IMS localization for one electron and a row of nuclei

(a) One electron has H = −∇² − Σ2Zᵢ/rᵢ in Rydberg units, with fixed charges Z = (2, 1, 1) on a line at x = (0, 6, 12). Enclose its lowest energy E₀, without the nuclei's repulsion.
(b) As in (a), with x = (0, 9, 18).
(c) As in (a), with x = (0, 15, 30).

Bounds are rounded outwards (lower ones down, upper ones up), and each ramp's cost is rounded up. Percentage gaps come from the rounded numbers as printed.

(a) Sharing the kinetic energy in proportion to the charges gives the united atom's energy. The united atom gives E₀ ≥ −(2 + 1 + 1)² = −16. To use the distances, write H = ΣJHJ − Σ|∇J|² for cut-offs J on overlapping slabs, with ΣJ² = 1. A cosine ramp of width w costs π²/(4w²) < 5/(2w²), and a slab pays for its narrower ramp. With the kinetic energy a slab's own nucleus gives at least −Z², and each other one at least −2Z over its distance from the slab.

With the ramps on [3/2, 4] and [7, 9], the slabs give
  around x = 0: −4 − 1 − 1/4 − 2/5 = −113/20 = −5.65
  around x = 6: −1 − 8/3 − 2/3 − 5/8 = −119/24 > −4.96
  around x = 12: −1 − 4/7 − 2 − 5/8 = −235/56 > −4.20
and E₀ is at least the least of these.

The 1s state of charge Z has ⟨1/r⟩ = 1/R − (1/R + Z)e^(−2ZR) about a point at distance R. The 1s state at x = 0 gives E₀ ≤ −4 − 1/3 + 13e^(−24)/3 − 1/6 + 25e^(−48)/6 < −4.49.

So −5.65 ≤ E₀ ≤ −4.49, a gap of 26% of the upper bound's size.

(b) The united atom gives E₀ ≥ −(2 + 1 + 1)² = −16.

With the ramps on [2, 5] and [10, 14], the slabs give
  around x = 0: −4 − 1/2 − 2/13 − 5/18 = −577/117 > −4.94
  around x = 9: −1 − 2 − 1/2 − 5/18 = −34/9 > −3.78
  around x = 18: −1 − 2/5 − 2 − 5/32 = −569/160 > −3.56
and E₀ is at least the least of these.

The 1s state at x = 0 gives E₀ ≤ −4 − 2/9 + 38e^(−36)/9 − 1/9 + 37e^(−72)/9 < −4.33.

So −4.94 ≤ E₀ ≤ −4.33, a gap of 14% of the upper bound's size.

(c) The united atom gives E₀ ≥ −(2 + 1 + 1)² = −16.

With the ramps on [2, 7] and [22, 26], the slabs give
  around x = 0: −4 − 1/4 − 2/23 − 1/10 = −2041/460 > −4.437
  around x = 15: −1 − 2 − 1/2 − 5/32 = −117/32 > −3.657
  around x = 30: −1 − 2/11 − 2/7 − 5/32 = −4001/2464 > −1.624
and E₀ is at least the least of these.

The 1s state at x = 0 gives E₀ ≤ −4 − 2/15 + 62e^(−60)/15 − 1/15 + 61e^(−120)/15 < −4.199.

So −4.437 ≤ E₀ ≤ −4.199, a gap of 5.7% of the upper bound's size.